²⁷Ne in the d5/2–s1/2–d3/2 shell model with pairing and quadrupole forces

²⁷Ne is modelled as two protons and nine neutrons outside an inert ¹⁶O core, in the finite basis of the orbits 0d5/2, 1s1/2 and 0d3/2 at ε = 0, 0.9 and 5.1 MeV. They interact only through isovector pairing of time-reversed states, with G = 0.8 MeV (so that a J = 0 pair in one orbit gains (j + ½)G), and the force −0.4 MeV·(r₁r₂/b²)² P₂(cos θ₁₂) between distinct nucleons, for oscillator orbitals of length b. Bound the ground-state energy E, the lowest of 1,935 levels.

Bounds are rounded outwards (lower ones down, upper ones up). Gaps come from the printed numbers, and each set of other percentages is rounded to sum to 100%, counting any unlisted rest.

Diagonal elements of the interaction V, in MeV:
d5/2–d5/2, J = 0…5: −3.52, −0.74, −0.11, 0.46, 0.56, −0.40
d5/2–s1/2, J = 2, 3: 0.16, −0.80 (T = 0) and −0.16, 0.80 (T = 1)
d5/2–d3/2, J = 1…4: −0.87, 0.30, 0.43, −0.40 (T = 0) and −0.70, −0.08, 0.80, −0.16 (T = 1)
s1/2–s1/2, J = 0, 1: −0.80, 0
s1/2–d3/2, J = 1, 2: −0.80, −0.16 (T = 0) and 0.80, 0.16 (T = 1)
d3/2–d3/2, J = 0…3: −2.58, −0.20, 0.59, −0.20
Between J = 0 pairs in d5/2, s1/2, d3/2, V ≈ [−3.52, −2.77, −2.30; −2.77, −0.80, −2.26; −2.30, −2.26, −2.58].

Average over all determinants of protons (d5/2)², neutrons (d5/2)⁶ (s1/2)² (d3/2)¹. Pair counts times means of the unrounded V, isospin 0 then 1, are 7·(−0.160) + 21·0.064 for d5/2–d5/2, 2·(−0.400) + 14·0.400 for d5/2–s1/2, 1·(−0.070) + 7·0.070 for d5/2–d3/2, 1·(−0.800) for s1/2–s1/2 and 2·0.400 for s1/2–d3/2. With Σε = 6.9, this centroid gives E ≤ 12.35.

H is the sum over 55 pairs of V + (ε₁ + ε₂)/10, whose lowest eigenvalues, with their (J, T), are at least −7.027 (0, 1), −2.317 (1, 0), −1.726 (3, 0) and −1.564 (2, 1). So E ≥ 55·(−7.027) ≥ −386.49. By Sasaki's bound one pair state holds at most (11 − 1)/2 = 5 pairs, so filling the multiplets gives E ≥ 15·(−7.027) + 15·(−2.317) + 25·(−1.726) ≥ −183.31.

Minimizing ⟨H⟩ over two-body density matrices that obey necessary conditions gives a lower bound. Coupled to good angular momentum, the matrix has 63 entries, with ⟨T²⟩ ≥ 63/4. D, Q and G require ⟨O†O⟩ ≥ 0 for O = aa, a†a† and a†a, and T1 and T2 require ⟨O†O + OO†⟩ ≥ 0 for a†a†a† and a†a†a, in blocks labelled by the rank and isospin of O. Where a row's optimum clearly violates a block not yet imposed, one is named. The last row gives up isospin averaging, to fix exactly Z = 2 valence protons.
conditions | blocks, largest size | E ≥ | gap | violated eigenvalue | time
D | 10, 5 | −386.44 | 4614% | G(1, 0): −5.9 | 20 ms
DQ | 20, 5 | −384.32 | 4589% | G(1, 0): −4.5 | 30 ms
DG | 22, 8 | −16.09 | 236% | Q(1, 0): −0.028 | 40 ms
DQG | 32, 8 | −16.02 | 235% | T2(1/2, 1/2): −0.26 | 50 ms
+T1 | 45, 22 | −7.84 | 139% | T2(5/2, 1/2): −0.10 | 90 ms
+T2 | 60, 66 | −3.30 | 85% | – | 0.6 s
+sharp Z | 64, 130 | −0.24 | 49% | – | 13 s
From above, Hartree–Fock (80 ms) gives 8.41 and diagonalization (1,935 states, 70 ms) gives 3.89. So −0.24 ≤ E ≤ 3.89 MeV, with the lower bound from the +sharp Z row, whose own certificate isn't printed. Gaps to that upper bound are shares of 8.46 MeV, the trial state's gain below the centroid.

In the trial state, the DQG certificate's squares make up its gap of 19.91 MeV (G 58%, D 41%, Q 1%). Of its 12 G blocks, these matter most. Listed, from unrounded values, are the lowest eigenvalue at the DQ optimum, the MeV lost if the block is dropped, its squares' value in the trial state, and the main transitions in its leading square (where that is well determined).
block | eigenvalue | loss | value | transitions
(1, 0) | −4.50 | 22 | 2.13 | 44% d5/2→d5/2, 30% d3/2→d5/2, 25% d3/2→d3/2
(3, 0) | −4.50 | 12 | 1.93 | 30% d5/2→d5/2, 26% s1/2→d5/2, 25% d5/2→s1/2
(2, 0) | −4.50 | 8.7 | 2.04 | 63% d3/2→d5/2, 18% d5/2→d5/2, 5% d3/2→s1/2
(5, 0) | −4.50 | 1.7 | 0.17 | 100% d5/2→d5/2
(1, 1) | −1.17 | 1.1 | 3.79 | 36% d3/2→d5/2, 31% s1/2→s1/2, 16% d5/2→d5/2
(4, 0) | −3.89 | 0.87 | 0.64 | 73% d3/2→d5/2, 27% d5/2→d3/2
(0, 0) | 4.13 | 0.67 | 0.71 | –

The orbits' occupations (uncertified), and the number of pairs in the fullest J = 0 isotriplet, with I the total spin:
optimum | d5/2 | s1/2 | d3/2 | pairs | ⟨I²⟩
DQ | 6.00 | 2.00 | 3.00 | 55.00 | −587.3
DQG | 6.01 | 2.04 | 2.95 | 3.01 | 0.0
+T1 | 6.67 | 1.70 | 2.63 | 2.88 | 0.0
+T2 | 6.93 | 1.83 | 2.23 | 2.40 | 1.6
Hartree–Fock | 7.32 | 2.10 | 1.58 | 1.39 | 11.6
diagonalization | 7.18 | 2.08 | 1.75 | 2.21 | 3.8

Neighbouring nuclei, with the same H, have these two lower bounds and upper bound:
nucleus | DQG | +T2, proton number fixed exactly | E ≤
²⁵Ne | −23.45 | −11.14 | −6.02
²⁶Ne | −20.47 | −6.32 | −5.37
²⁷Ne | −16.02 | −0.24 | 3.89
²⁸Ne | −9.38 | 7.16 | 7.61
²⁹Ne | 5.59 | 18.77 | 19.00
Removing a neutron from ²⁷Ne changes E by −10.21 to −5.13 MeV. E(²⁶Ne) + E(²⁸Ne) − 2E(²⁷Ne) is between −6.94 and 2.72, which leaves its sign open.